Heat-bath dynamics of the paths of a 3-state Markov chain

A doubly infinite sequence of the letters a, b, c is a stationary Markov chain, whose transition matrix is [[5,1,0], [2,1,3], [2,3,1]]/6. At rate 1 each site is redrawn given all the others. Bound the generator's gap Δ in equilibrium.

All bounds are rounded outwards (lower ones down, upper ones up). The percentage width comes from the printed bounds, as does the percentage after “at least”, which is rounded down.

Minus the generator is H = Σhᵢ, with projectors hᵢ = 1 − (conditional average over site i). In each context, with a dot for that site, the odds of a:b:c are
25:2:0 in a·a
5:1:0 in a·b
5:1:3 in b·a
2:1:9 in b·b
0:1:1 in b·c
5:3:1 in c·a
2:3:3 in c·b
0:9:1 in c·c
Elsewhere its value is forced.
The moves connect all fillings of 2 or more sites, so only constants are invariant.

Path coupling gives Δ ≥ κ if a one-site difference between two copies always heals faster, by κ, than it spreads. The same update rule extends to forbidden configurations, so the copies may pass through those. The difference heals at rate 1, and spreads at the total variation by which it shifts a neighbour's law. When the site beyond is a, b, c, that is:
difference | left | right | worst total
a/b | 5/54, 5/12, 11/36 | 10/27, 3/4, 1/2 | 7/6
a/c | 25/27, 5/9, 17/30 | 10/27, 7/12, 1/10 | 163/108
b/c | 5/6, 5/12, 21/40 | 2/9, 3/8, 2/5 | 37/30
So κ = 1 − 163/108 = −55/108, which fails.

H² is H plus anticommutators, and only nearby ones can be negative. They obey {hᵢ,hⱼ} ≥ −c(hᵢ + hⱼ), with c the largest canonical correlation below 1 between the two sites, given the rest. The leading cases, one for each nonzero value:
context | joint weights | c²
a··a | [[125,10,0], [10,2,6], [0,0,0]] | 0.312
a··b | [[25,5,0], [2,1,9], [0,0,0]] | 445/648
a··c | [[0,5,0], [0,1,1], [0,0,0]] | 5²/(5·2·6·1) = 5/12
b··a | [[25,2,0], [5,1,3], [15,9,3]] | 729x² − 186x + 10 = 0, x = (31 + √151)/243
b··b | [[10,2,0], [2,1,9], [6,9,9]] | 864x² − 383x + 27 = 0, x = 0.355
b··c | [[0,2,0], [0,1,1], [0,9,1]] | 11/60
c··a | [[25,2,0], [15,3,9], [5,3,1]] | 1215x² − 313x + 15 = 0, x = 0.194
c··b | [[10,2,0], [6,3,27], [2,3,3]] | 8640x² − 4081x + 243 = 0, x = 0.402
c··c | [[0,6,0], [0,9,9], [0,9,1]] | 47/200
So c ≤ 0.829: H² ≥ (1 − 2c)H has coefficient −0.658 and fails.

The transfer matrix on a, b, c is [[5,1,0], [2,1,3], [2,3,1]]/6. From (3x + 1)(2x − 1)(x − 1) = 0 its top eigenvalue is 1, with left vector (16, 5, 3) and right (1, 1, 1). So P(aa) = 5/9, P(ab) = 1/9, P(ba) = 5/72, P(bb) = 5/144, P(bc) = 5/48, P(ca) = 1/24, P(cb) = 1/16, P(cc) = 1/48.

Upper bounds. A test function Σₓe^(ikx)uₓ gives Δ ≤ f/S, its Dirichlet form over its variance, per site. Below, [w] is 1 where the string w occurs and 0 elsewhere. For u = [a] at k = 0, f sums probability × rate × |change|² over one direction of each move that contributes: (c→a)a 1/24 × 5/9 × 1; a(b→a)a 1/27 × 25/27 × 1; a(b→a)b 1/54 × 5/6 × 1; b(b→a)a 5/432 × 5/9 × 1; b(b→a)b 5/864 × 1/6 × 1; b(c→a)b 5/96 × 1/6 × 1; c(b→a)a 1/48 × 5/9 × 1; c(b→a)b 1/96 × 1/4 × 1; c(c→a)b 1/96 × 1/4 × 1. S is the Fourier sum of the covariances at all distances. The best few distinct bounds from each length of string, with k the best multiple of π/2 or π/3 for each u:
u | mean | covariance at distance 0, 1, … | k | S | f | Δ ≤
[a] | 2/3 | 2/9, 1/9, 1/18 | 0 | 2/3 | 0.106 | 0.159
[a] − [b] | 11/24 | 383/576, 115/576, 83/576 | 0 | 613/384 | 0.346 | 0.217
[a] − [c] | 13/24 | 287/576, 139/576, 71/576 | 0 | 565/384 | 0.235 | 0.160
[b] − [c] | 1/12 | 47/144, −17/144, 5/144 | π | 145/216 | 0.2106 | 0.314
[aa] | 5/9 | 20/81, 25/162, 25/324 | 0 | 70/81 | 565/2916 | 113/504
[bc] | 5/48 | 215/2304, −25/2304, 35/2304 | 0 | 515/4608 | 679/17280 | 0.352
[aaa] | 25/54 | 725/2916, 125/729, 625/5832 | 0 | 2975/2916 | 0.3005 | 0.295
[bcb] | 5/96 | 455/9216, −25/9216, 95/9216 | π | 0.0799 | 0.0411 | 0.515
Optimizing u on 2, 3, 4, 5, 6 sites (5, 13, 34, 89, 233 parameters, 0.3 s) gives Δ ≤ 0.1492, 0.1444, 0.1440, 0.1438, 0.1438 at k = 0.

Lower bounds. Let εₘ be the least nonzero level of m consecutive terms with the worst fixed boundary. Terms more than 1 apart commute, so their products are ≥ 0, and ‖h‖ ≤ 1. Squaring the block and adding its translates, as Knabe did, then gives Δ ≥ (mεₘ − 1)/(m − 1), which no length below makes positive. Gosset and Mozgunov's weights j(m + 1 − j) on the terms give (28/27)(ε₆ − 3/28) at m = 6. A semidefinite program also finds a γ for which H² − γH splits into positive m-term pieces and positive distant products, so Δ ≥ γ.
m | largest matrix | εₘ ≥ | that boundary | Gosset–Mozgunov | unknowns in the program | γ | seconds
2 | 8 | 0.1713 | a…b | none | 16 | 0.0766 | 0.03
3 | 21 | 0.1802 | a…b | none | 155 | 0.130 | 0.08
4 | 55 | 0.1643 | a…b | none | 1180 | 0.1386 | 0.9
5 | 144 | 0.1614 | a…b | 0.0202 | 8394 | 0.1421 | 105
6 | 377 | 0.1561 | a…b | 0.0507 | – | not run | 0.5

So 0.1421 ≤ Δ ≤ 0.1438, a width of 1.2% of the upper bound. The level ε₆ exceeds Δ by at least 8.5%.